Proving the ground-state spin of a seven-site cluster with 13 bonds as a site energy varies

The seven sites have one orbital each, and the 13 bonds are 1–2–3–4–5–6, 1–3, 1–4, 2–4, 2–5, 2–6, 2–7, 4–6 and 4–7. The Hamiltonian is H = −t Σ hᵢⱼ + U Σ nᵢ↑nᵢ↓, where hᵢⱼ = Σσ (c†ᵢσ cⱼσ + h.c.) hops along a bond. Here t = −1 and U = 12, so energies are in units of |t|.

Let H(λ) be this Hamiltonian with the energy of sites 1, 3 and 5 raised by λ. E(S) is the finite model's lowest energy with six electrons and total spin S. Which spin is lowest at each point of 0 ≤ λ ≤ 1.5?

Lower bounds are rounded down, intervals where the spin is proved are rounded inwards, and those that contain a crossing outwards. Percentages come from the printed intervals.

Values on a grid prove nothing in between, but each E is a minimum of functions linear in λ, and so is concave. It therefore lies above the chord through any two lower bounds, between their points, and below the straight line ⟨H(λ)⟩ of any one trial state, whose slope is that state's occupation of the shifted sites. The lower bounds below come from verified Cholesky factorizations (the numbers of multiplets are 490 for S = 0 and 588 for S = 1; 0.6 s in all), and the lines from the lowest state at each point, rounded upwards.

λ | E(0) ≥ | line above E(0) | E(1) ≥ | line above E(1) | other spins ≥
0 | −4.3561 | −4.356 + 2.5197λ | −4.3837 | −4.3836 + 2.5945λ | −4.3059
0.3 | −3.6087 | −4.348 + 2.4647λ | −3.6134 | −4.376 + 2.5422λ | −3.5264
0.36 | −3.4611 | −4.3447 + 2.4548λ | −3.4612 | −4.3727 + 2.5324λ | −3.3720
0.5 | −3.1190 | −4.3352 + 2.4327λ | −3.1083 | −4.3628 + 2.5094λ | −3.0135
1.5 | −0.7543 | −4.2097 + 2.3037λ | −0.6813 | −4.2013 + 2.3468λ | −0.5322

The lines above E(0) from λ = 0.5 and 1.5 meet at λ ≈ 0.97287, at a height of −1.9685. The nearest rival chord, under E(1), is at −1.9606 there and clears both ends too, so S = 0 on that whole interval. Between λ = 0.5 and 0.36, the chord under E(1) minus the line −4.3352 + 2.4327λ above E(0) goes from 0.01055 to −0.001772, which gives S = 0 from 0.5 down to 0.381. The points were chosen one at a time, each near the middle of a long stretch that was still open. Using every interval's chords and the lines from its two ends, they decide this much:

point added | proved | share of the range left open
0 and 1.5 | S = 1 on (0, 0.14); S = 0 on (1.06, 1.5) | 61%
0.5 | S = 1 on (0, 0.22); S = 0 on (0.42, 1.5) | 13%
0.3 | S = 1 on (0, 0.349); S = 0 on (0.38, 1.5) | 2.1%
0.36 | S = 1 on (0, 0.359); S = 0 on (0.364, 1.5) | 0.33%

The triplet and the singlet cross somewhere in 0.359 ≤ λ ≤ 0.364. At λ = 0.36 their lines' slopes are 2.5324 and 2.4548, so raising λ favours the singlet.